Testing twelve moments of five fermion modes

The c are fermion operators, and n = c†c. Does any state have these means?
  (a) ⟨n₁⟩ = 0.28, ⟨n₂⟩ = 0.32, ⟨n₃⟩ = 0.82, ⟨n₄⟩ = 0.52, ⟨n₅⟩ = 0.36, ⟨n₁n₂⟩ = 0.18, ⟨n₁n₅⟩ = 0.26, ⟨n₃n₄⟩ = 0.42, ⟨c†₂c₅⟩ = 0.2, ⟨n₁c†₂c₅⟩ = −0.26, ⟨c†₁c†₂c₄c₃⟩ = −0.02, ⟨c†₁c†₅c₄c₃⟩ = −0.16
  (b) ⟨n₁⟩ = 0.18, ⟨n₂⟩ = 0.6, ⟨n₃⟩ = 0.74, ⟨n₄⟩ = 0.16, ⟨n₅⟩ = 0.42, ⟨n₁n₂⟩ = 0.12, ⟨n₁n₅⟩ = 0.02, ⟨n₃n₄⟩ = 0.02, ⟨c†₂c₅⟩ = 0.08, ⟨n₁c†₂c₅⟩ = −0.28, ⟨c†₁c†₂c₄c₃⟩ = 0.02, ⟨c†₁c†₅c₄c₃⟩ = 0.12
  (c) ⟨n₁⟩ = 0.5, ⟨n₂⟩ = 0.9, ⟨n₃⟩ = 0.6, ⟨n₄⟩ = 0.1, ⟨n₅⟩ = 0.9, ⟨n₁n₂⟩ = 0.5, ⟨n₁n₅⟩ = 0.5, ⟨n₃n₄⟩ = 0.1, ⟨c†₂c₅⟩ = 0, ⟨n₁c†₂c₅⟩ = 0, ⟨c†₁c†₂c₄c₃⟩ = 0.2, ⟨c†₁c†₅c₄c₃⟩ = 0.2
  (d) ⟨n₁⟩ = 0.56, ⟨n₂⟩ = 0.46, ⟨n₃⟩ = 0.7, ⟨n₄⟩ = 0.48, ⟨n₅⟩ = 0.7, ⟨n₁n₂⟩ = 0.44, ⟨n₁n₅⟩ = 0.28, ⟨n₃n₄⟩ = 0.36, ⟨c†₂c₅⟩ = −0.18, ⟨n₁c†₂c₅⟩ = −0.16, ⟨c†₁c†₂c₄c₃⟩ = 0.24, ⟨c†₁c†₅c₄c₃⟩ = −0.06

(a) For A = x₁·c†₁c†₂ + x₂·c†₁c†₅ + x₃·c†₃c†₄ with real x, every state has ⟨A†A⟩ = xᵀMx ≥ 0 (the Q condition). Here Mᵢⱼ is the real part of ⟨Oᵢ†Oⱼ⟩, for the operators O in A. The given means are real, so the adjoint of each operator has the same mean:
  M₁₁ = 1 − ⟨n₁⟩ − ⟨n₂⟩ + ⟨n₁n₂⟩; M₁₂ = −⟨c†₂c₅⟩ + ⟨n₁c†₂c₅⟩; M₁₃ = ⟨c†₁c†₂c₄c₃⟩
  M₂₂ = 1 − ⟨n₁⟩ − ⟨n₅⟩ + ⟨n₁n₅⟩; M₂₃ = ⟨c†₁c†₅c₄c₃⟩
  M₃₃ = 1 − ⟨n₃⟩ − ⟨n₄⟩ + ⟨n₃n₄⟩
With the given numbers, M = [[0.58, −0.46, −0.02], [−0.46, 0.62, −0.16], [−0.02, −0.16, 0.08]]. No principal 2 × 2 minor is negative. Completing squares,
  50xᵀMx = (1/4)(−x₁ − 8x₂ + 4x₃)² + (5/3)(−5x₁ + 3x₂)² − (155/12)x₁².

The squared forms are independent, so a negative coefficient makes xᵀMx negative for some x, and no state has these means. For example, A = c†₁c†₂ + c†₁c†₅ + 2c†₃c†₄ demands 6 − 2⟨n₁⟩ − ⟨n₂⟩ − 4⟨n₃⟩ − 4⟨n₄⟩ − ⟨n₅⟩ − 2⟨c†₂c₅⟩ + ⟨n₁n₂⟩ + ⟨n₁n₅⟩ + 4⟨n₃n₄⟩ + 2⟨n₁c†₂c₅⟩ + 4⟨c†₁c†₂c₄c₃⟩ + 4⟨c†₁c†₅c₄c₃⟩ ≥ 0, but 6 − 2·0.28 − 0.32 − 4·0.82 − 4·0.52 − 0.36 − 2·0.2 + 0.18 + 0.26 + 4·0.42 + 2·(−0.26) + 4·(−0.02) + 4·(−0.16) = −0.12.

(b) With the given numbers, M = [[0.34, −0.36, 0.02], [−0.36, 0.42, 0.12], [0.02, 0.12, 0.12]]. Completing squares,
  50xᵀMx = (1/6)(x₁ + 6x₂ + 6x₃)² + (1/15)(−19x₁ + 15x₂)² − (217/30)x₁².

No state has these means: A = c†₁c†₂ + c†₁c†₅ − c†₃c†₄ demands 3 − 2⟨n₁⟩ − ⟨n₂⟩ − ⟨n₃⟩ − ⟨n₄⟩ − ⟨n₅⟩ − 2⟨c†₂c₅⟩ + ⟨n₁n₂⟩ + ⟨n₁n₅⟩ + ⟨n₃n₄⟩ + 2⟨n₁c†₂c₅⟩ − 2⟨c†₁c†₂c₄c₃⟩ − 2⟨c†₁c†₅c₄c₃⟩ ≥ 0, but 3 − 2·0.18 − 0.6 − 0.74 − 0.16 − 0.42 − 2·0.08 + 0.12 + 0.02 + 0.02 + 2·(−0.28) − 2·0.02 − 2·0.12 = −0.12.

(c) With the given numbers, M = [[0.1, 0, 0.2], [0, 0.1, 0.2], [0.2, 0.2, 0.4]]. Completing squares,
  10xᵀMx = (x₁ + 2x₃)² + (x₂ + 2x₃)² − 4x₃².

No state has these means: A = c†₁c†₂ + c†₁c†₅ − c†₃c†₄ demands 3 − 2⟨n₁⟩ − ⟨n₂⟩ − ⟨n₃⟩ − ⟨n₄⟩ − ⟨n₅⟩ − 2⟨c†₂c₅⟩ + ⟨n₁n₂⟩ + ⟨n₁n₅⟩ + ⟨n₃n₄⟩ + 2⟨n₁c†₂c₅⟩ − 2⟨c†₁c†₂c₄c₃⟩ − 2⟨c†₁c†₅c₄c₃⟩ ≥ 0, but 3 − 2·0.5 − 0.9 − 0.6 − 0.1 − 0.9 + 0.5 + 0.5 + 0.1 − 2·0.2 − 2·0.2 = −0.2.

(d) With the given numbers, M = [[0.42, 0.02, 0.24], [0.02, 0.02, −0.06], [0.24, −0.06, 0.18]]. Completing squares,
  50xᵀMx = (x₁ + x₂ − 3x₃)² + (5/4)(4x₁ + 3x₃)² − (45/4)x₃².

No state has these means: A = c†₁c†₂ − 2c†₁c†₅ − c†₃c†₄ demands 6 − 5⟨n₁⟩ − ⟨n₂⟩ − ⟨n₃⟩ − ⟨n₄⟩ − 4⟨n₅⟩ + 4⟨c†₂c₅⟩ + ⟨n₁n₂⟩ + 4⟨n₁n₅⟩ + ⟨n₃n₄⟩ − 4⟨n₁c†₂c₅⟩ − 2⟨c†₁c†₂c₄c₃⟩ + 4⟨c†₁c†₅c₄c₃⟩ ≥ 0, but 6 − 5·0.56 − 0.46 − 0.7 − 0.48 − 4·0.7 + 4·(−0.18) + 0.44 + 4·0.28 + 0.36 − 4·(−0.16) − 2·0.24 + 4·(−0.06) = −0.12.